Handy–Bessis bounds for the potential 0.25x⁴ − 8x² on −2 < x < 2

A particle is held in −2 < x < 2 by hard walls, where ψ = 0. It has H = p² + V, with V = 0.25x⁴ − 8x² and ħ = 2m = 1. Bound the lowest level, E₀.

Bounds, including derived ones, are rounded outwards (lower ones down, upper ones up). Widths and widening factors come from the printed numbers, and keep two significant digits.

The lowest state has no node, so μₜ = ∫xᵗψ dx are the moments of a positive measure. For a test function h, (H − E)h = R with
  R = −h″ + (0.25x⁴ − 8x² − E)h.
At E = E₀, ∫Rψ dx = −σh(−2) − σh(2), where σ = |ψ′| at x = 2. Taking h = xᵗ for even t gives
  0.25μₜ₊₄ − 8μₜ₊₂ − Eμₜ − t(t − 1)μₜ₋₂ + 2σ·2ᵗ = 0
With μ₀ = 1, in terms of E, μ₂ and μ₄,
  σ = 0.5E + 4μ₂ − 0.125μ₄
  μ₆ = 8 − 16E − 128μ₂ + 4Eμ₂ + 36μ₄
  μ₈ = 256 − 576E − 4560μ₂ + 128Eμ₂ + 1168μ₄ + 4Eμ₄
  μ₁₀ = 8192 − 18656E − 64E² − 147968μ₂ + 3584Eμ₂ + 16E²μ₂ + 37560μ₄ + 272Eμ₄
  μ₁₂ = 263936 − 600576E − 4352E² − 4771840μ₂ + 97344Eμ₂ + 1024E²μ₂ + 1210240μ₄ + 13376Eμ₄ + 16E²μ₄

Their Hankel matrix must be positive, also when weighted by 4 − x². For instance,
  μ₂μ₆ − μ₄² = 8μ₂ − 16Eμ₂ − 128μ₂² + 4Eμ₂² + 36μ₂μ₄ − μ₄² ≥ 0
  μ₄μ₈ − μ₆² = −64 + 256E − 256E² + 2048μ₂ − 4160Eμ₂ + 128E²μ₂ − 320μ₄ + 576Eμ₄ − 16384μ₂² + 1024Eμ₂² − 16E²μ₂² + 4656μ₂μ₄ − 160Eμ₂μ₄ − 128μ₄² + 4Eμ₄² ≥ 0
Where that fails, some h has R > 0 and is not negative at a wall, which the integral above forbids at E₀. At E = −10.7,
  h = x⁸ − 10x⁶ + 24x⁴ − 2x² + 8.2
  h″ = 56x⁶ − 300x⁴ + 288x² − 4
  R = 0.25x¹² − 10.5x¹⁰ + 96.7x⁸ − 355.5x⁶ + 574.85x⁴ − 375x² + 91.74
R is positive for −2 < x < 2, with minimum 1.6 at x ≈ ±1.66. As h > 0 too, the local energy E + R/h exceeds E, and E₀ > −10.7 (Barta).
At E = −9.95,
  h = −x¹² + 16x¹⁰ − 78x⁸ + 88.5x⁶ + 63x⁴ + 239x² + 52.4
  h″ = −132x¹⁰ + 1440x⁸ − 4368x⁶ + 2655x⁴ + 756x² + 478
  R = −0.25x¹⁶ + 12x¹⁴ − 157.45x¹² + 937.325x¹⁰ − 2908.35x⁸ + 4804.325x⁶ − 3927.05x⁴ + 1202.85x² + 43.38
R is positive for −2 < x < 2, with minimum 4.4 at x ≈ ±1.60. Also h > 0, so E₀ > −9.95.
At E = −8.8,
  h = −x⁸ + 9.6x⁶ − 22x⁴ − 2x² + 2
  h″ = −56x⁶ + 288x⁴ − 264x² − 4
  R = −0.25x¹² + 10.4x¹⁰ − 91.1x⁸ + 315.98x⁶ − 465.1x⁴ + 230.4x² + 21.6
R is positive for −2 < x < 2, with minimum 1.7 at x ≈ ±1.26. Here h(2) = 0.4, and h changes sign at x ≈ ±0.523 and just inside the walls. Kept only where h < 0, so that hR < 0, the test function is a trial state of energy below E, so E₀ < −8.8.
At E = −9.8,
  h = x¹² − 16x¹⁰ + 79x⁸ − 100x⁶ − 30x⁴ − 258.7x² − 21
  h″ = 132x¹⁰ − 1440x⁸ + 4424x⁶ − 3000x⁴ − 360x² − 517.4
  R = 0.25x¹⁶ − 12x¹⁴ + 157.55x¹² − 945.8x¹⁰ + 3006.7x⁸ − 5228.675x⁶ + 4770.35x⁴ − 2007.26x² + 311.6
R is positive for −2 < x < 2, with minimum 1.6 at x ≈ ±1.40. Here h(2) = 0.2, and h changes sign just inside the walls, so E₀ < −9.8.
The table has the best bounds found as more moments are used, each with an exactly checked h. Diagonalization guides the search for E. The interval's width is relative to the first excitation energy, E₁ − E₀ ≈ 0.0175.

moments up to | largest parity block | E₀ | width | seconds
x⁴ | 2 | ≥ −28.1000 | — | 0.03
x⁶ | 2 | ≥ −21.0400 | — | 0.04
x⁸ | 3 | [−13.1470, 0.6300] | 790 | 0.05
x¹⁰ | 3 | [−11.8890, −3.7410] | 470 | 0.05
x¹² | 4 | [−10.4255, −9.0914] | 76 | 0.05
x¹⁴ | 4 | [−10.2456, −9.5791] | 38 | 0.05
x¹⁶ | 5 | [−9.9269, −9.8104] | 6.7 | 0.05
x²⁰ | 6 | [−9.8646, −9.8600] | 0.26 | 0.06
x²⁴ | 7 | [−9.86257, −9.862466] | 0.0059 | 0.09
x²⁸ | 8 | [−9.8625134, −9.8625120] | 8.0×10⁻⁵ | 0.1

With moments up to x¹⁶: leaving out the matrix weighted by 4 − x² widens the interval to [−11.3300, −2.9700], by a factor of 72.

Let E* be the lowest level for odd states. With test functions x h, and now μₜ = ∫xᵗ x ψ dx and σ = x |ψ′| at x = 2,
  R = −h″ − 2x⁻¹h′ + (0.25x⁴ − 8x² − E)h
  0.25μₜ₊₄ − 8μₜ₊₂ − Eμₜ − t(t + 1)μₜ₋₂ + 2σ·2ᵗ = 0
  σ = 0.5E + 4μ₂ − 0.125μ₄
  μ₆ = 24 − 16E − 128μ₂ + 4Eμ₂ + 36μ₄
  μ₈ = 768 − 576E − 4528μ₂ + 128Eμ₂ + 1168μ₄ + 4Eμ₄
At E = −10.1,
  h = −x¹⁰ + 30x⁸ − 210x⁶ + 380x⁴ + 96x² + 321
  h′ = −10x⁹ + 240x⁷ − 1260x⁵ + 1520x³ + 192x
  h″ = −90x⁸ + 1680x⁶ − 6300x⁴ + 4560x² + 192
  R = −0.25x¹⁴ + 15.5x¹² − 302.6x¹⁰ + 2188x⁸ − 7297x⁶ + 11970.25x⁴ − 9198.4x² + 2666.1
R is positive for −2 < x < 2, with minimum 9.6 at x ≈ ±1.54. Also h > 0, so E* > −10.1.
At E = −9.5,
  h = −x⁸ + 8x⁶ − 9x⁴ − 26.3x² − 6.7
  h′ = −8x⁷ + 48x⁵ − 36x³ − 52.6x
  h″ = −56x⁶ + 240x⁴ − 108x² − 52.6
  R = −0.25x¹² + 10x¹⁰ − 75.75x⁸ + 213.425x⁶ − 212.775x⁴ − 16.25x² + 94.15
R is positive for −2 < x < 2, with minimum 0.50 at x ≈ ±1.81. Here h(2) = 0.1, and h changes sign just inside the walls, so E* < −9.5.
Moments up to x²⁸ put E* in [−9.84498848, −9.84498825], and E* − E₀ in [0.01752352, 0.01752515].